A four-state model of the double occupancy of C2 in acetaldehyde enolate, bounded by hand

Acetaldehyde enolate, C₂H₃O⁻, is the planar all-trans zigzag CH₂–CH–O, numbered 1 to 3 in that order. Its chain bonds lie in the yz plane at ±30° to +y, with the even atoms towards +z, and all its angles are 120°. It has C1–C2 = 1.39, C2–O3 = 1.27 and C–H = 1.09 Å. Take the Coulomb Hamiltonian Ĥ of 4 π electrons (20 more are frozen) in 3 orbitals: π₁² π₂² of Hartree–Fock (RHF) in cc-pVDZ, and the virtual π combination closest to the STO-3G space. A is the double occupancy of C2, n↑n↓ in its atomic π orbital. Atomic orbitals are the valence STO-3G functions, projected on the active orbitals and Löwdin-orthogonalized.

Keep only the RHF determinant Φ and the normalized parts π₂² → π₃² of ĤΦ, π₁ → π₃ of AΦ and π₁² → π₃² of ĤΦ. In that order, rounding defines a finite model. With rows separated by semicolons, the energy above Φ's, in 0.01 Eh, is
H = [0, 9, 0, 10; 9, 77, 11, 11; 0, 11, 58, 10; 10, 11, 10, 109],
and A = 0.1771 + 0.01B, with
B = [0, 3, 27, 21; 3, 71, −4, 2; 27, −4, 30, 41; 21, 2, 41, 23].
Enclose ⟨B⟩ in the lowest eigenvector ψ of H, whose eigenvalue is E₀. Bounds are rounded outwards.

The bounds on s² and 2sΔ, and the second proof's energy U, are rounded up before they are used. Widths and the percentage come from the printed numbers.

Without its first row and column, H has Gershgorin discs that start at 77 − 11 − 11 = 55, 58 − 11 − 10 = 37 and 109 − 11 − 10 = 88. By interlacing, its second eigenvalue is at least β = 37. The discs of B give −51 ≤ B ≤ 102. A trial vector with mean energy U and variance σ² is within an angle of ψ whose sine s obeys s² ≤ σ²/(σ² + (β − U)²). If B has mean b and variance Δ² in it, splitting ψ along and across it gives b − 2sΔ − s²(b + 51) ≤ ⟨B⟩ ≤ b + 2sΔ + s²(102 − b).

Φ itself has U = b = 0, σ² = 9² + 10² = 181 and Δ² = 3² + 27² + 21² = 1179. So s² ≤ 181/(181 + 37²) ≈ 0.117, 2sΔ ≤ 23.5, and ⟨B⟩ lies in [−30, 36].

First-order perturbation theory gives (1, −9/77, 0/58, −10/109), and 20 times that rounds to v = (20, −2, 0, −2). Then v·v = 408, Hv = (−38, 4, −42, −40) and Bv = (−48, −86, 466, 370), so U = −688/408 ≈ −1.68627, σ² = 4824/408 − U² ≈ 8.9800, b = −1528/408 ≈ −3.745 and Δ² = 363756/408 − b² ≈ 877.5. So s² ≤ 8.9800/(8.9800 + 38.686²) ≈ 0.00597, 2sΔ ≤ 4.58, and ⟨B⟩ lies in [−9, 2].

Correcting each entry but the first by its residual over H_ii − U gives (20, −2 − 0.6/78.7, 42/59.7, −2 + 43.4/110.7), and 5 times that rounds to v = (100, −10, 4, −8). Then v·v = 10180, Hv = (−170, 86, 42, 58) and Bv = (−90, −442, 2532, 2060), so U = −18156/10180 ≈ −1.783497, σ² = 41424/10180 − U² ≈ 0.88829, b = −10932/10180 ≈ −1.074 and Δ² = 10858088/10180 − b² ≈ 1065. So s² ≤ 0.88829/(0.88829 + 38.783²) ≈ 0.000591, 2sΔ ≤ 1.59, and ⟨B⟩ lies in [−2.7, 0.6].

A second proof needs no gap. If H + λB − L is positive, its mean in ψ gives λ⟨B⟩ ≥ L − E₀ ≥ L − U, with U = −1.7834 from the last v. Each L is just under the lowest eigenvalue of H + λB, found numerically, at the best of 12 round λ of each sign. For λ = 0.02 and L = −1.8269 that matrix is [1.8269, 9.06, 0.54, 10.42; 9.06, 80.2469, 10.92, 11.04; 0.54, 10.92, 60.4269, 10.82; 10.42, 11.04, 10.82, 111.2869]. Eliminating from the last row up, exactly but shown rounded, leaves [0.85126, 8.0263, −0.4731; 8.0263, 79.1517, 9.84662; −0.4731, 9.84662, 59.37491], then [0.84749, 8.10476; 8.10476, 77.51875], and finally 0.84749 − 8.10476²/77.51875 ≈ 0.0001. All pivots are positive, so ⟨B⟩ ≥ (−1.8269 + 1.7834)/0.02 = −2.175.

For λ = −0.02 and L = −1.77 that matrix is [1.77, 8.94, −0.54, 9.58; 8.94, 77.35, 11.08, 10.96; −0.54, 11.08, 59.17, 9.18; 9.58, 10.96, 9.18, 110.31]. Eliminating from the last row up, exactly but shown rounded, leaves [0.93801, 7.98817, −1.33725; 7.98817, 76.26105, 10.16791; −1.33725, 10.16791, 58.40604], then [0.9074, 8.22097; 8.22097, 74.49092], and finally 0.9074 − 8.22097²/74.49092 ≈ 0.0001. All pivots are positive, so ⟨B⟩ ≤ (−1.77 + 1.7834)/(−0.02) = −0.67.

The second proof's interval is 2.2 times narrower than the first proof's best. Together they put ⟨B⟩ in [−2.175, −0.67], and this model's ⟨A⟩ in [0.15535, 0.1704]. Diagonalization (uncertified) gives E₀ = −1.7927, a second eigenvalue of 52.9 against β = 37, and ⟨B⟩ = −1.428, of whose size the width is 105%. With all ¹A′ states of these orbitals, ⟨A⟩ would be 0.161; the bounds cover neither the truncation nor the rounding.